Density-matrix conditions for a ring of 9 sites with bonds to first and second neighbours in the Hubbard model

The nine sites have one orbital each, and the 18 bonds are 1–2–…–9, 1–3, 1–8, 1–9, 2–4, 2–9, 3–5, 4–6, 5–7, 6–8 and 7–9. The Hamiltonian is H = −t Σ hᵢⱼ + U Σ nᵢ↑nᵢ↓, where hᵢⱼ = Σσ (c†ᵢσ cⱼσ + h.c.) hops along a bond. Here t = −1 and U = 3, so energies are in units of |t|.

We bound E₀, the lowest energy of this finite lattice model with eight electrons and any spin, by minimizing ⟨H⟩ under conditions that every two-electron density matrix obeys. The dual solutions are verified in interval arithmetic.

Bounds are rounded outwards (lower ones down, upper ones up). Gaps, gains and their percentages come from the printed numbers.

The one-electron levels are −2 (twice), −1.532 (twice), −0.347 (twice), 1.879 (twice) and 4, so eight free electrons close a shell below a gap of 1.185. The best determinant found, which breaks spin symmetry with |n↑ − n↓| up to 0.51, gives E₀ ≤ −8.903 and a Lanczos vector of spin 0 over 15,876 determinants gives E₀ ≤ −10.003, a correlation energy of 1.100.

Averaged over spin rotations and the 18 permutations of the sites that preserve H, the one- and two-electron density matrices have 130 distinct entries, which fix ⟨H⟩ and are tied by ⟨Σnᵢ⟩ = 8 and ⟨c†c(Σnᵢ − 8)⟩ = 0. Condition D asks for ⟨A†A⟩ ≥ 0 for every combination A of products cc, which gives blocks of 45 singlet and 36 triplet pairs. Alone, it lets all 28 electron pairs take the ground state of two electrons with the one-body terms divided by 7. That energy is at least −0.5205 for a singlet and −0.5715 for a triplet, so E₀ ≥ 28×(−0.5715) = −16.0020. This puts 4.00 electrons in one orbital.

Q does the same for c†c†, and G for c†c less a constant, with 81 charge and 81 spin operators. T1 and T2 ask for ⟨A†A + AA†⟩ ≥ 0 with A made of ccc or of c†cc, in which three-electron terms cancel; T2 has 729 spin-½ and 324 spin-3/2 operators. Symmetry splits the blocks further.

conditions | largest block | seconds | E₀ ≥ | gap/correlation energy
DQ | 25 | 0.2 | −11.660 | 151%
DG | 41 | 0.3 | −10.313 | 28%
DQG | 41 | 0.5 | −10.263 | 24%
DQG + T1 | 120 | 1.7 | −10.166 | 15%
DQG + T2 terms within a bond | 59 | 0.5 | −10.263 | 24%
DQG + T2 terms on any two sites | 113 | 0.9 | −10.245 | 22%
DQG + T1 + T2 | 365 | 35 | −10.074 | 6.5%

The optima found violate the missing conditions by these lowest eigenvalues, for A with a unit vector of coefficients over distinct products of spin orbitals.

optimum | Q (singlet, triplet) | G (charge, spin) | T1 (spin ½, 3/2) | T2 (spin ½, 3/2)
D | −3.0, −1.0 | −12, −2.7 | −3.0, −1.0 | −12, −2.7
DQ | imposed | −0.33, −0.33 | −0.11, −0.053 | −0.45, −0.39
DG | −0.048, −0.0098 | imposed | −0.058, −0.022 | −0.078, −0.031
DQG | imposed | imposed | −0.024, −0.012 | −0.031, −0.023
DQG + T1 | imposed | imposed | imposed | −0.012, −0.0078

A most violated T2 operator at the DQG optimum has 1%, 59% and 40% of its weight on one, two and three sites. Of the 0.189 that T1 and T2 gain together, T1 alone brings 51% and T2 within bonds 0%. Taking one block out of DQG lowers its unrounded bound by 0.245 for G's spin block, 0.154 for D's singlets, 0.088 for G's charge block, 0.047 for Q's singlets and 0.039 for D's triplets, and by under 0.001 for Q's triplets. Some of the uncertified optimal moments compare with the symmetry-averaged trial state's as follows.

moment | DQ | DQG | all five | trial state
⟨n₁↑n₁↓⟩ | 0.046 | 0.092 | 0.105 | 0.112
⟨h₁₂⟩ | −0.280 | −0.348 | −0.334 | −0.322
⟨h₁₃⟩ | −1.155 | −1.068 | −1.101 | −1.125
⟨S₁·S₂⟩ | −0.007 | −0.004 | −0.002 | −0.001
⟨S₁·S₃⟩ | −0.463 | −0.237 | −0.239 | −0.240
natural occupation 3 | 1.893 | 1.786 | 1.838 | 1.866
natural occupation 4 | 1.893 | 1.786 | 1.838 | 1.866
natural occupation 5 | 0.107 | 0.240 | 0.208 | 0.176
natural occupation 6 | 0.107 | 0.240 | 0.208 | 0.176

As U varies, the first three rungs give these lower bounds.

U | best determinant | trial spin | E₀ ≤ | DQ | DG | DQG | last gap/correlation energy
−4 | −21.911 | 0 | −23.526 | −113.763 | −23.961 | −23.947 | 26%
1 | −12.350 | 0 | −12.490 | −12.884 | −12.520 | −12.514 | 17%
2 | −10.572 | 0 | −11.123 | −12.156 | −11.255 | −11.232 | 20%
4 | −7.639 | 0 | −9.098 | −11.299 | −9.629 | −9.552 | 31%
8 | −4.991 | 0 | −6.909 | −10.498 | −8.240 | −8.117 | 63%
16 | −4.040 | 0 | −5.293 | −9.920 | −7.431 | −7.276 | 158%